Temple's bound for H₈⁷⁺ as a piece of the face-centred cubic lattice

Nuclei 1–8, each of charge 1, are fixed at (0,0,2), (1,1,0), (1,1,2), (1,2,1), (2,1,1), (2,2,2), (2,3,1) and (3,2,1), in units of 2.5/√2. An electron in ℝ³, at distances r₁, …, r₈ from them, has H = −½Δ − 1/r₁ − … − 1/r₈ in atomic units. We enclose its ground energy E from a trial function's mean ⟨H⟩ and variance σ².

Bounds are rounded outwards (lower ones down, upper ones up), and gaps come from the printed numbers. Each basis's ⟨H⟩ and Eckart's numerator are rounded up, and ρ and Eckart's denominator down.

The point group Cs makes the sites within {4,5} and {7,8} equivalent. The distances, which the sums use unrounded, are
site | to 1 | to 2 | to 3 | to 4 | to 5 | to 6 | to 7 | to 8 | others' charge/distance, summed | ⟨H⟩ in its 1s orbital
1 | 0 | 4.33 | 2.5 | 4.33 | 4.33 | 5 | 6.61 | 6.61 | 1.60 | −2.09
2 | 4.33 | 0 | 3.54 | 2.5 | 2.5 | 4.33 | 4.33 | 4.33 | 2.01 | −2.49
3 | 2.5 | 3.54 | 0 | 2.5 | 2.5 | 2.5 | 4.33 | 4.33 | 2.34 | −2.81
4 | 4.33 | 2.5 | 2.5 | 0 | 2.5 | 2.5 | 2.5 | 3.54 | 2.51 | −2.97
6 | 5 | 4.33 | 2.5 | 2.5 | 2.5 | 0 | 2.5 | 2.5 | 2.43 | −2.88
7 | 6.61 | 4.33 | 4.33 | 2.5 | 3.54 | 2.5 | 0 | 2.5 | 2.10 | −2.57

The ground state has no node, so the group leaves it unchanged, and all trial functions below are invariant too. If ρ is at most the next level of that symmetry, then ⟨(H−E)(H−ρ)⟩ ≥ 0, so E ≥ ⟨H⟩ − σ²/(ρ − ⟨H⟩) once ⟨H⟩ < ρ. Birman–Schwinger with N Sturmian shells on each of the 8 sites and a bounded tail certifies these floors under the first three such levels:
N | lowest | second | third | time
2 | −5.58 | −5.57 | −5.56 | 70 ms
4 | −3.51 | −3.20 | −3.12 | 0.1 s
6 | −3.35 | −2.91 | −2.81 | 0.4 s
8 | −3.33 | −2.86 | −2.76 | 2.5 s
9 | −3.322 | −2.847 | −2.752 | 3.8 s
So take ρ = −2.85.

As a first trial function u, add up
−e^(−0.12r₂²) + 2e^(−r₂²);
6e^(−r₃²);
2e^(−0.12rᵢ²) + 10e^(−rᵢ²) for i = 4,5;
e^(−0.12r₆²) + 8e^(−r₆²);
3e^(−rᵢ²) for i = 7,8.
With T = −½Δ and V = T − H, normalized u has ⟨T⟩ = 0.464, ⟨V⟩ = 3.584, ‖Tu‖² = 0.927, 2⟨Tu,Vu⟩ = 4.489 and ⟨V²⟩ = 13.980. So ⟨H⟩ is in [−3.121, −3.120] and σ² = ‖Hu‖² − ⟨H⟩² ≈ 0.927 − 4.489 + 13.980 − 9.735, from unrounded integrals, is at most 0.683, which gives E ≥ −3.121 − 0.683/0.27 ≥ −5.66.

Now give each site Gaussians with exponents 0.025×2.5ʲ, j = 0–31 for s, 1–10 for p, 1–6 for d and 2–4 for f, and keep their combinations of that symmetry; the interval integrals take 56 s. Temple uses the Ritz vector, and Lehmann's bound is Temple's maximized over the basis, which grows in j or in angular momentum, whichever gives the smaller σ². The split is the percentage of σ² within 0.12 of a site, from 0.12 to 1.2, and beyond 1.2 (uncertified).
basis | size | ⟨H⟩ | σ² ≤ | split | Temple | Lehmann | its gap/(−E)
s, j≤3 | 24 | −3.204 | 0.478 | 31/50/19 | −4.56 | −4.48 | 38%
sp, j≤3 | 66 | −3.268 | 0.337 | 39/53/8 | −4.08 | −4.03 | 23%
sp, j≤6 | 126 | −3.311 | 0.201 | 85/13/2 | −3.75 | −3.69 | 11%
sp, j≤10 | 206 | −3.3130 | 0.0461 | 83/7/10 | −3.413 | −3.406 | 2.8%
sp, j≤15 | 236 | −3.3130 | 0.0120 | 35/28/37 | −3.339 | −3.336 | 0.69%
spd, j≤15 | 368 | −3.31496 | 0.00437 | 91/4/5 | −3.3244 | −3.3241 | 0.28%
spd, j≤20 | 398 | −3.31496 | 0.000789 | 52/21/27 | −3.3167 | −3.3165 | 0.046%
spdf, j≤20 | 488 | −3.315017 | 0.000424 | 95/3/2 | −3.31593 | −3.31591 | 0.027%
spdf, j≤25 | 518 | −3.315017 | 6.52×10⁻⁵ | 68/17/15 | −3.31516 | −3.31515 | 0.0040%
spdf, j≤31 | 554 | −3.3150173 | 2.67×10⁻⁵ | 22/41/37 | −3.315075 | −3.315061 | 0.0013%
In the last row Temple's bound is 2.67×10⁻⁵/0.465 ≈ 5.7×10⁻⁵ under ⟨H⟩, and beats the Sturmian floor −3.322.

Raising the top exponent from 2.3×10⁶ to 2.2×10⁸ divides σ² by 6.5 and lifts Temple's bound by 0.00077, while the unrounded ⟨H⟩ moves by less than 10⁻⁹. A missing cusp costs variance in proportion to (charge × ψ)² at the site. The best ψ has |ψ| = 0.0097 at {1}, |ψ| = 0.076 at {2}, |ψ| = 0.19 at {3}, |ψ| = 0.32 at {4,5}, |ψ| = 0.27 at {6} and |ψ| = 0.10 at {7,8}, which, counting every site, predicts shares of <1%, 2%, 11%, 60%, 21% and 6%; within 0.12 of the sites, the row spdf, j≤20 has <1%, 2%, 10%, 60%, 21% and 6%.

Leaving out some of the 554 functions moves the two unrounded bounds as follows:
left out | ⟨H⟩ rises by | Lehmann falls by
j>10 | 6.0×10⁻⁶ | 0.078
exponents up to 0.0625 | 1.3×10⁻⁷ | 1.7×10⁻⁶
p | 0.0012 | 0.018
d | 0.00072 | 0.0055
f | 5.5×10⁻⁵ | 0.00058
those on {1} | 1.3×10⁻⁵ | 0.00013
those on {2} | 0.00070 | 0.0023
those on {3} | 0.0038 | 0.0062
those on {4,5} | 0.025 | 0.076
those on {6} | 0.0070 | 0.011
those on {7,8} | 0.0025 | 0.0029

The second level's floor from N = 2, −5.57, is under E itself and can't serve as ρ. With ρ = −3.2 from N = 4, Temple's last gap would be 0.00023 in place of 5.7×10⁻⁵. Lehmann's method with two levels under ρ = −2.76 gives E ≥ −3.315054. Its floor for the second level of this symmetry, with the second Ritz value, puts that level in [−2.83475, −2.83433], which is [0.48026, 0.48073] above E. By Eckart's inequality, at most (⟨H⟩ − E)/(ρ − E) ≤ 3.7×10⁻⁵/0.465 ≤ 8.0×10⁻⁵ of the last Ritz vector's squared norm lies outside the true state. Altogether −3.315054 ≤ E ≤ −3.3150173.